An undecomino in the magnetic field B = 2

· · ■ · ·
■ ■ ■ ■ ■
■ ■ ■ · ·
· ■ ■ · ·

These unit squares have the origin at the picture's lower left corner. Bound the lowest eigenvalue λ₁ of the continuum (−i∇ − A)², with curl A = B and hard walls.

Bounds, including that on |A|, are rounded outwards (lower ones down, upper ones up). Percentages come from the printed bounds.

The flux is 2×11/2π = 3.50 quanta. Take A = B(−0.6y + 1.2, 0.4x − 0.9).

hull corner | A/B | squared
(3, 0) | (1.2, 0.3) | 1.53
(5, 2) | (0, 1.1) | 1.21
(5, 3) | (−0.6, 1.1) | 1.57
(3, 4) | (−1.2, 0.3) | 1.53
(2, 4) | (−1.2, −0.1) | 1.45
(0, 3) | (−0.6, −0.9) | 1.17
(0, 1) | (0.6, −0.9) | 1.17
(1, 0) | (1.2, −0.5) | 1.69

So |A| ≤ 1.3B, and by the triangle inequality no √λₙ moves faster than 1.3 per unit of B. If the bound so carried for level n exceeds Ritz value n − 1, Lehmann–Goerisch restores tight lower bounds below n. Each step thus spends at least one level. At B = 0, where Lehmann–Goerisch starts the chain from Liu's bound on a higher level, 2.6184 ≤ λ₁ ≤ 2.6187. Each row carries one bound to the next field, checks it against the Ritz value below it, and encloses λ₁ there.

at the old B | new B | carried bound | Ritz | λ₁
λ₃₄ ≥ 48.89 | 0.02 | (√48.89 − 0.026)² ≥ 48.52 | λ₃₃ ≤ 47.17 | 2.618 to 2.619
λ₃₂ ≥ 45.52 | 0.04 | (√45.52 − 0.026)² ≥ 45.16 | λ₃₁ ≤ 44.61 | 2.618 to 2.619
λ₂₇ ≥ 41.64 | 0.06 | (√41.64 − 0.026)² ≥ 41.30 | λ₂₆ ≤ 40.04 | 2.618 to 2.620
λ₂₅ ≥ 38.94 | 0.1 | (√38.94 − 0.052)² ≥ 38.29 | λ₂₄ ≤ 37.42 | 2.619 to 2.620
λ₂₄ ≥ 37.17 | 0.12 | (√37.17 − 0.026)² ≥ 36.85 | λ₂₃ ≤ 36.08 | 2.620 to 2.621
λ₂₃ ≥ 35.85 | 0.18 | (√35.85 − 0.078)² ≥ 34.92 | λ₂₂ ≤ 34.44 | 2.622 to 2.623
λ₂₂ ≥ 34.11 | 0.24 | (√34.11 − 0.078)² ≥ 33.20 | λ₂₁ ≤ 32.53 | 2.625 to 2.626
λ₂₁ ≥ 32.30 | 0.34 | (√32.30 − 0.13)² ≥ 30.83 | λ₂₀ ≤ 30.32 | 2.632 to 2.633
λ₁₉ ≥ 29.79 | 0.42 | (√29.79 − 0.104)² ≥ 28.66 | λ₁₈ ≤ 28.33 | 2.639 to 2.640
λ₁₈ ≥ 28.16 | 0.5 | (√28.16 − 0.104)² ≥ 27.06 | λ₁₇ ≤ 26.78 | 2.648 to 2.649
λ₁₇ ≥ 26.55 | 0.56 | (√26.55 − 0.078)² ≥ 25.75 | λ₁₆ ≤ 25.56 | 2.655 to 2.657
λ₁₆ ≥ 25.32 | 0.62 | (√25.32 − 0.078)² ≥ 24.54 | λ₁₅ ≤ 24.14 | 2.664 to 2.665
λ₁₅ ≥ 24.03 | 0.72 | (√24.03 − 0.13)² ≥ 22.77 | λ₁₄ ≤ 22.54 | 2.680 to 2.681
λ₁₄ ≥ 22.31 | 0.84 | (√22.31 − 0.156)² ≥ 20.86 | λ₁₃ ≤ 20.75 | 2.702 to 2.703
λ₁₃ ≥ 20.61 | 0.88 | (√20.61 − 0.052)² ≥ 20.14 | λ₁₂ ≤ 19.85 | 2.710 to 2.712
λ₁₂ ≥ 19.80 | 1 | (√19.80 − 0.156)² ≥ 18.43 | λ₁₁ ≤ 18.18 | 2.737 to 2.738
λ₁₁ ≥ 18.15 | 1.12 | (√18.15 − 0.156)² ≥ 16.84 | λ₁₀ ≤ 16.58 | 2.767 to 2.769
λ₁₀ ≥ 16.53 | 1.22 | (√16.53 − 0.13)² ≥ 15.48 | λ₉ ≤ 15.15 | 2.795 to 2.796
λ₉ ≥ 15.07 | 1.3 | (√15.07 − 0.104)² ≥ 14.27 | λ₈ ≤ 14.04 | 2.818 to 2.820
λ₈ ≥ 14.01 | 1.4 | (√14.01 − 0.13)² ≥ 13.05 | λ₇ ≤ 12.93 | 2.850 to 2.851
λ₇ ≥ 12.86 | 1.5 | (√12.86 − 0.13)² ≥ 11.94 | λ₆ ≤ 11.85 | 2.884 to 2.885
λ₆ ≥ 11.80 | 1.66 | (√11.80 − 0.208)² ≥ 10.41 | λ₅ ≤ 10.27 | 2.943 to 2.944
λ₅ ≥ 10.19 | 1.74 | (√10.19 − 0.104)² ≥ 9.536 | λ₄ ≤ 9.348 | 2.974 to 2.975
λ₄ ≥ 9.308 | 2 | (√9.308 − 0.338)² ≥ 7.359 | λ₃ ≤ 6.739 | 3.08568 to 3.08611

After 24 steps with 1666 quintic functions (18 s), 3.08568 ≤ λ₁ ≤ 3.08611, a width of 0.092% of the magnetic shift, which is about 3.08611 − 2.6184 = 0.46771. Also 5.004 ≤ λ₂ ≤ 5.006 and 6.729 ≤ λ₃ ≤ 6.739. The Landau bound λ₁ ≥ B reaches 65% of λ₁, and the diamagnetic bound, which is the field-free 2.6184, reaches 85%. Uncertified, the field-free state has the position covariance C ≈ [0.282, −0.023; −0.023, 0.281], so its shift B² det C/tr C ≈ 0.559 in the best linear gauge is 1.20 times the true one.